Exactly solvable pieces for the spin-1/2 Heisenberg model on the J₁–J₂ body-centred cubic lattice, J = (1, 1/2)

Spins 1/2 sit on the infinite J₁–J₂ body-centred cubic lattice. Its 3D cell has one site (A), and A(1,0,0) is A shifted by (1,0,0) cells. Each cell's seven bonds form two symmetry classes:
class 1, J₁ = 1: A–A(1,0,0), A–A(0,1,0), A–A(0,0,1), A–A(1,1,1) (first neighbours, making a connected net)
class 2, J₂ = 1/2: A–A(1,1,0), A–A(1,0,1), A–A(0,1,1) (second neighbours, making separate nets)
H = Σ J Sᵢ·Sⱼ counts each bond once, with ħ = 1. Bound the ground-state energy per site, e.

Decimal bounds are rounded outwards (lower ones down, upper ones up). Gaps and percentages come from the printed numbers.

Let cₖ be the mean of ⟨S·S⟩ over class k. The classes have 4 and 3 bonds per site, so e = 4c₁ + (3/2)c₂. An operator inequality on a small piece, averaged over its symmetry copies, constrains c₁ and c₂ in any state. Minimizing e under such constraints gives a lower bound. A piece's sites are numbered as listed, and a sum of spins shares its letter with its quantum number.

Single bonds allow −3/4 ≤ c₁, c₂ ≤ 1/4, so e ≥ −33/8, with the optimum c = (−3/4, −3/4).

Stars.
(a) On the eight-arm star {A, A(1,0,0), A(−1,0,0), A(0,1,0), A(0,−1,0), A(0,0,1), A(0,0,−1), A(1,1,1), A(−1,−1,−1)}, K = S₂+…+S₉ and T = S₁+K give S₁·K = (1/2)T(T+1) − (1/2)K(K+1) − 3/8, with minimum −5/2 at (K, T) = (4, 7/2) (next −2 at (3, 5/2), then −3/2 at (2, 3/2)). Its eight bonds of class 1 give 8c₁ ≥ −5/2, which the last optimum's −6 violates.
(b) On the 14-arm star {A, A(1,0,0), A(−1,0,0), A(0,1,0), A(0,−1,0), A(0,0,1), A(0,0,−1), A(1,1,0), A(−1,−1,0), A(1,0,1), A(−1,0,−1), A(0,1,1), A(0,−1,−1), A(1,1,1), A(−1,−1,−1)}, K = S₂+…+S₁₅ and T = S₁+K give S₁·K = (1/2)T(T+1) − (1/2)K(K+1) − 3/8, with minimum −4 at (K, T) = (7, 13/2) (next −7/2 at (6, 11/2), then −3 at (5, 9/2)). Its eight class-1 and six class-2 bonds give 8c₁ + 6c₂ ≥ −4, which the last optimum's −21/2 violates.
By (a) and (b), e = (1/4)(8c₁) + (1/4)(8c₁ + 6c₂) ≥ −5/8 − 1 = −13/8, now at c = (−5/16, −1/4).

Simplices.
(c) On the triangle {A, A(1,0,0), A(0,0,−1)}, T = S₁+S₂+S₃ gives S₁·S₂ + S₁·S₃ + S₂·S₃ = (1/2)T(T+1) − 9/8, with minimum −3/4 at T = 1/2 (next 3/4 at 3/2). Its bonds 1–2, 1–3 (class 1) and 2–3 (class 2) give 2c₁ + c₂ ≥ −3/4, which the last optimum's −7/8 violates.
By (a) and (c), e = (1/8)(8c₁) + (3/2)(2c₁ + c₂) ≥ −5/16 − 9/8 = −23/16, now at c = (−5/16, −1/8).

Complete multipartite pieces.
(d) On the triangular bipyramid {A, A(1,0,0), A(0,−1,−1), A(0,−1,0), A(0,0,−1)}, K = S₄+S₅ and T = S₁+S₂+S₃+K give S₁·S₂ + S₁·S₃ + S₁·K + S₂·S₃ + S₂·K + S₃·K = (1/2)T(T+1) − (1/2)K(K+1) − 9/8, with minimum −7/4 at (K, T) = (1, 1/2) (next −3/4 at (0, 1/2), then −1/4 at (1, 3/2)). Its bonds 1–2, 1–4, 1–5, 2–3, 3–4, 3–5 (class 1) and 1–3, 2–4, 2–5 (class 2) give 6c₁ + 3c₂ ≥ −7/4, which the last optimum's −9/4 violates.
By (a) and (d), e = (1/8)(8c₁) + (1/2)(6c₁ + 3c₂) ≥ −5/16 − 7/8 = −19/16, now at c = (−5/16, 1/24).

Pieces with weighted inner bonds.
(e) On the 6-site piece {A, A(1,1,0), A(1,0,0), A(0,1,0), A(0,0,−1), A(1,1,1)}, K = S₁+S₂, L = S₃+S₄, M = S₅+S₆, N = L+M and T = K+N give 2K·N + L·M + 3S₁·S₂ = T(T+1) − (1/2)N(N+1) − (1/2)M(M+1) − (1/2)L(L+1) + (1/2)K(K+1) − 9/4, with minimum −17/4 at (K, L, M, N, T) = (0, 1, 1, 0, 0), (1, 1, 1, 1, 0) and (1, 1, 1, 2, 1) (next −13/4 at (0, 1, 1, 1, 1) and (1, 0, 1, 1, 0)), up to swapping like groups of sites. Its eight class-1 and five class-2 bonds, counted with their weights, give 16c₁ + 7c₂ ≥ −17/4, which the last optimum's −113/24 violates.
(f) On the four-triangle windmill {A, A(1,0,0), A(1,1,1), A(−1,0,0), A(−1,−1,−1), A(0,1,0), A(0,0,−1), A(0,−1,0), A(0,0,1)}, K = S₂+S₃, L = S₄+S₅, M = S₆+S₇, N = S₈+S₉, P = K+L+M+N and T = S₁+P give 2S₁·P + S₈·S₉ + S₆·S₇ + S₄·S₅ + S₂·S₃ = T(T+1) − P(P+1) + (1/2)N(N+1) + (1/2)M(M+1) + (1/2)L(L+1) + (1/2)K(K+1) − 15/4, with minimum −4 at (K, L, M, N, P, T) = (0, 0, 0, 1, 1, 1/2), (0, 0, 1, 1, 2, 3/2), (0, 1, 1, 1, 3, 5/2) and (1, 1, 1, 1, 4, 7/2) (next −3), up to swapping like groups of sites. Its eight class-1 and four class-2 bonds, counted with their weights, give 16c₁ + 4c₂ ≥ −4, which the last optimum's −29/6 violates.
By (e) and (f), e = (1/6)(16c₁ + 7c₂) + (1/12)(16c₁ + 4c₂) ≥ −17/24 − 1/3 = −25/24, now at c = (−11/48, −1/12).

Trial states give upper bounds.
Put A up, reversing with each step along the first, second or third axis. Then 4 of 4 and 0 of 3 bonds are antiparallel, so c = (−1/4, 1/4) and e ≤ −5/8 = −0.625.
On each antiparallel bond, with i up and j down, now apply exp(−2iθ SˣᵢSʸⱼ), and write s = sin θ, u = cos θ. These gates commute, and a partner of spin S shortens a site's mean spin by u^(2S). Summing 2S over a site's partners gives m = 8. With g = uᵐ⁻¹, a gated bond's ⟨S·S⟩ is multiplied by gᵢgⱼ + s(gᵢ + gⱼ), and any other's by u^(2S) for each partner that its ends don't share:
  c₁ = −(1/4)u¹⁴ − (1/2)su⁷
  c₂ = (1/4)u⁸
At s = 0.16, c ≈ (−0.28156, 0.22537) and e ≤ −0.7881.

Each row keeps the pieces above it, except in the last column. Gaps run from the exact fractions above to the −0.7881 of the gated state, relative to its magnitude.
pieces added | inequalities kept for these pieces (the strongest for each left side) | e ≥ | gap | e ≥ from these and single bonds
single bonds | 4 | −4.1250 | 423% | −4.1250
stars | 6 | −1.6250 | 106% | −1.6250
simplices | 1 | −1.4375 | 82% | −1.6250
complete multipartite pieces | 9 | −1.1875 | 51% | −1.2500
pieces with weighted inner bonds | 49 | −1.0417 | 32% | −1.0417
The last column also rests on:
  8c₁ ≥ −3, from equal weights on the complete bipartite graph of 2 + 4 sites {A, A(1,1,0), A(1,0,0), A(0,1,0), A(0,0,−1), A(1,1,1)}
  for simplices, e = (1/2)(−c₂) + 2(2c₁ + c₂) ≥ −1/8 − 3/2 = −13/8
  for complete multipartite pieces, e = (1/2)(6c₁ + 3c₂) + (1/8)(8c₁) ≥ −7/8 − 3/8 = −5/4
Of the inequalities kept in all rows together, 58 aren't printed above, as no bound in the table needs them.

So −1.0417 ≤ e ≤ −0.7881. The gated state leaves slack 1.3226 in (e) and 0.3965 in (f). Multiplied by 1/6 and 1/12, that is 87% and 13% of the gap of 0.2536. With e ≤ −0.7881, single bonds and the lettered inequalities force −0.313 ≤ c₁ ≤ 0.085.

Varying J₂ alone also uses:
  6c₂ ≥ −2, from equal weights on the six-arm star {A, A(1,1,0), A(−1,−1,0), A(1,0,1), A(−1,0,−1), A(0,1,1), A(0,−1,−1)}
  10c₁ + 6c₂ ≥ −3, from weights 4 (1–2) and 1 (1–3, 1–4, 1–5, 1–6, 1–7, 1–8, 2–3, 2–4, 2–5, 2–6, 2–7, 2–8) on the 8-site piece {A, A(1,0,0), A(0,−1,0), A(0,0,−1), A(1,1,0), A(1,0,1), A(0,−1,−1), A(1,1,1)}
The bound is then a broken line:
J₂ | optimal c | e ≥
0 to 1/3 | (−5/16, 1/4) | −5/4 + (3/4)J₂
1/3 to 7/12 | (−11/48, −1/12) | −11/12 − (1/4)J₂
7/12 to 4/5 | (−9/52, −11/52) | −9/13 − (33/52)J₂
4/5 to 2 | (−1/10, −1/3) | −2/5 − J₂